Bounds on the magnetization curve of the mixed-spin (1/2, 1) Heisenberg antiferromagnet on a 1/9-depleted simple cubic lattice, J = (2/3, 1, 3/4, 1/3)

Spins 1/2 (A sites) and 1 (B sites) sit on an infinite simple cubic lattice with 1/9 of its sites removed. Its 3D cell has eight sites (A1, A2, B1 to B6), and B4(−1,−1,0) is B4 shifted by (−1,−1,0) cells. Each cell's 21 bonds form four symmetry classes:
class 1, J₁ = 2/3: A1–B2, A1–B3, A1–B5, A2–B1, A2–B4(−1,−1,0), A2–B6 (making three-arm stars)
class 2, J₂ = 1: B1–B2, B1–B5(−1,0,1), B2–B4, B3–B4(0,−1,−1), B3–B6, B5–B6(1,1,0) (making hexagons)
class 3, J₃ = 3/4: A1–B1(0,0,−1), A1–B4(0,0,−1), A1–B6(0,1,0), A2–B2(0,−1,0), A2–B3(0,0,1), A2–B5(−1,−1,1) (making three-arm stars)
class 4, J₄ = 1/3: B1–B3(−1,0,1), B2–B6, B4–B5 (making dimers)
H = Σ J Sᵢ·Sⱼ − h Σ Sᶻᵢ counts each bond once, with ħ = 1. Bound the ground-state energy per site e at every h ≥ 0, and the field h* at which all spins become polarized.

Decimal bounds and ranges are rounded outwards (lower ends down, upper ends up). Gaps and the trial energy's size come from the rounded bounds.

Let c₁, c₂, c₃, c₄ be the mean of ⟨S·S⟩ over each class, and m that of ⟨Sᶻ⟩, which by site letter is m = (1/4)m(A) + (3/4)m(B). Then e = (1/2)c₁ + (3/4)c₂ + (9/16)c₃ + (1/8)c₄ − hm. A piece with total spin T has Tᶻ ≤ T, so any rising line under its levels, plotted against T, is an operator inequality in Tᶻ. Averaged over the piece's symmetry copies, it holds for these means in any state. S₁, S₂, … are a piece's spins as listed, and a sum of spins shares its letter with its quantum number.

The bond A1–B2 has levels −1, 1/2 at T = 1/2, 3/2, so c₁ ≥ max[−1, (3/2)m(A) + (3/2)m(B) − 7/4].
The bond B1–B2 has levels −2, −1, 1 at T = 0, 1, 2, so c₂ ≥ max[−2, 2m(B) − 2, 4m(B) − 3].
The bond A1–B1(0,0,−1) likewise gives c₃ ≥ max[−1, (3/2)m(A) + (3/2)m(B) − 7/4].
The bond B1–B3(−1,0,1) likewise gives c₄ ≥ max[−2, 2m(B) − 2, 4m(B) − 3].
(a) On the square {A1, B2(0,0,−1), B1(0,0,−1), B4(0,0,−1)} (opposite corners first), K = S₁+S₂, L = S₃+S₄ and T = K+L give K·L = (1/2)T(T+1) − (1/2)L(L+1) − (1/2)K(K+1). Its lowest level for each T is −9/2, −3, −1/2, 3 at T = 1/2, 3/2, 5/2, 7/2, and Tᶻ averages to m(A) + 3m(B). So
  2c₂ + 2c₃ ≥ max[−9/2, (3/2)m(A) + (9/2)m(B) − 21/4, (5/2)m(A) + (15/2)m(B) − 27/4, (7/2)m(A) + (21/2)m(B) − 37/4].
(b) The square {A1, B4, B2, B5} (opposite corners first) has the levels of (a), and Tᶻ averages to m(A) + 3m(B). So
  2c₁ + c₂ + c₄ ≥ max[−9/2, (3/2)m(A) + (9/2)m(B) − 21/4, (5/2)m(A) + (15/2)m(B) − 27/4, (7/2)m(A) + (21/2)m(B) − 37/4].
(c) On the four-arm star {B1, A2, A1(0,0,1), B2, B5(−1,0,1)}, K = S₂+S₃+S₄+S₅ and T = S₁+K give S₁·K = (1/2)T(T+1) − (1/2)K(K+1) − 1. Its lowest level for each T is −2, −3, −4, −1, 3 at T = 0, 1, 2, 3, 4, and Tᶻ averages to 2m(A) + 3m(B). So
  c₁ + 2c₂ + c₃ ≥ max[−4, 6m(A) + 9m(B) − 10, 8m(A) + 12m(B) − 13].
(d) On the six-arm star {A1, B2, B3, B5, B1(0,0,−1), B4(0,0,−1), B6(0,1,0)}, K = S₂+…+S₇ and T = S₁+K give S₁·K = (1/2)T(T+1) − (1/2)K(K+1) − 3/8. Its lowest level for each T is −1, −3/2, −2, −5/2, −3, −7/2, 3 at T = 1/2, 3/2, 5/2, 7/2, 9/2, 11/2, 13/2, and Tᶻ averages to m(A) + 6m(B). So
  3c₁ + 3c₃ ≥ max[−7/2, (13/2)m(A) + 39m(B) − 157/4].

Minimizing e under these, with c₁ ≤ 1/2, c₂ ≤ 1, c₃ ≤ 1/2, c₄ ≤ 1, |m(A)| ≤ 1/2 and |m(B)| ≤ 1, gives a broken line:
h | optimal c₁, c₂, c₃, c₄ | optimal m(A), m(B) | e ≥
0 to 25/48 | −1/3, −17/12, −5/6, −2 | 1/2, 0 | −187/96 − (1/8)h
25/48 to 27/16 | −157/336, −17/12, −235/336, −79/42 | 1/2, 5/84 | −3449/1792 − (19/112)h
27/16 to 45/16 | −61/72, −17/12, −23/72, −13/36 | 67/216, 7/24 | −219/128 − (8/27)h
45/16 to 67/16 | −4/5, −17/15, −11/30, −4/15 | 1/5, 13/30 | −143/96 − (3/8)h
67/16 to 535/112 | −9/11, −1, −23/66, −2/33 | 4/33, 1/2 | −1439/1056 − (107/264)h
535/112 to 97/16 | −7/12, 4/27, −7/12, 4/27 | −1/108, 85/108 | −847/1728 − (127/216)h
97/16 to 107/16 | −1/4, 0, −1/4, 0 | 1/4, 3/4 | −17/64 − (5/8)h
above 107/16 | 1/2, 1, 1/2, 1 | 1/2, 1 | 45/32 − (7/8)h
As e is concave in h, and its slope is at least −7/8, only the corners need proof, each by a positive combination of the inequalities. For example:
  h = 0: e = (1/8)c₄ + (1/16)(c₂ + c₃) + (11/32)(c₁ + 2c₂ + c₃) + (5/32)(c₁ + c₃) ≥ −1/4 − 9/64 − 11/8 − 35/192 = −187/96
  h = 67/16: e = (1/16)(2c₁ − 3m(A) − 3m(B)) + (3/16)(c₂ − 2m(B)) + (7/64)(4c₂ + 4c₃ − 5m(A) − 15m(B)) + (1/16)(4c₁ + 2c₂ + 2c₄ − 5m(A) − 15m(B)) + (1/8)(c₁ + c₃) ≥ −7/32 − 3/8 − 189/128 − 27/32 − 7/48 = −1175/384
  h = 107/16: e = (1/4)(2c₁ − 3m(A) − 3m(B)) + (7/16)(c₂ − 4m(B)) + (1/8)(2c₃ − 3m(A) − 3m(B)) + (1/8)(c₄ − 4m(B)) + (5/64)(4c₂ + 4c₃ − 7m(A) − 21m(B)) ≥ −7/8 − 21/16 − 7/16 − 3/8 − 185/128 = −569/128

Trial states give upper bounds. In the cone state the spins have azimuth 0° at A1, 180° at A2, 0° at B1, 180° at B2, 180° at B3, 0° at B4, 180° at B5, 0° at B6, advancing by 180°, 180° and 180° per cell along the axes, and one polar angle θ. So e ≤ −(45/32) sin²θ + (45/32) cos²θ − (7/8)h cos θ, which is least at cos θ = (7/45)h, up to 1.
State 1 has all spins up: c₁ = 1/2, c₂ = 1, c₃ = 1/2, c₄ = 1 and m = 7/8, so e ≤ 45/32 − (7/8)h.

The pieces are added one at a time below. Gaps are relative to 1.406, the size of the trial energy at h = 0. The last column is what the inequalities allow once e is at most the trial energy, before that is rounded.
h | e ≥ from bonds | with (a) | with (b) | with (c) | with (d) | e ≤ | gap | m over its saturated value
0 | −2.813 | −2.391 | −2.204 | −2.021 | −1.948 | −1.406 (cone) | 39% | ≤ 0.46
1 | −2.938 | −2.516 | −2.329 | −2.154 | −2.095 | −1.474 (cone) | 44% | ≤ 0.56
2 | −3.063 | −2.641 | −2.454 | −2.355 | −2.304 | −1.678 (cone) | 45% | ≤ 0.67
3 | −3.188 | −2.782 | −2.657 | −2.657 | −2.615 | −2.018 (cone) | 42% | 0.02 to 0.76
4 | −3.438 | −3.157 | −3.032 | −3.032 | −2.990 | −2.495 (cone) | 35% | 0.15 to 0.83
5 | −3.813 | −3.532 | −3.480 | −3.480 | −3.430 | −3.107 (cone) | 23% | 0.30 to 0.91
6 | −4.188 | −4.021 | −4.021 | −4.021 | −4.018 | −3.856 (cone) | 12% | 0.52 to 0.98

Above h = 107/16 the lower bound equals the polarized state's energy, so h* ≤ 107/16. The cone is lower than that state up to h = 45/7. Small tilts εu, with u = 5, −5, 3, −3, −3, 3, −3, 3 on A1, A2, B1, B2, B3, B4, B5, B6 and reversed with each step along the first, second or third axis, do better. As Σ(uᵢ − uⱼ)² is 384, 216, 384 and 108 by class, they change a cell's energy by ε²/2 times hΣSᵢuᵢ² − ΣJSᵢSⱼ(uᵢ − uⱼ)² = 79h − 524, which is negative for h < 524/79. So 6.632 ≤ h* ≤ 6.688.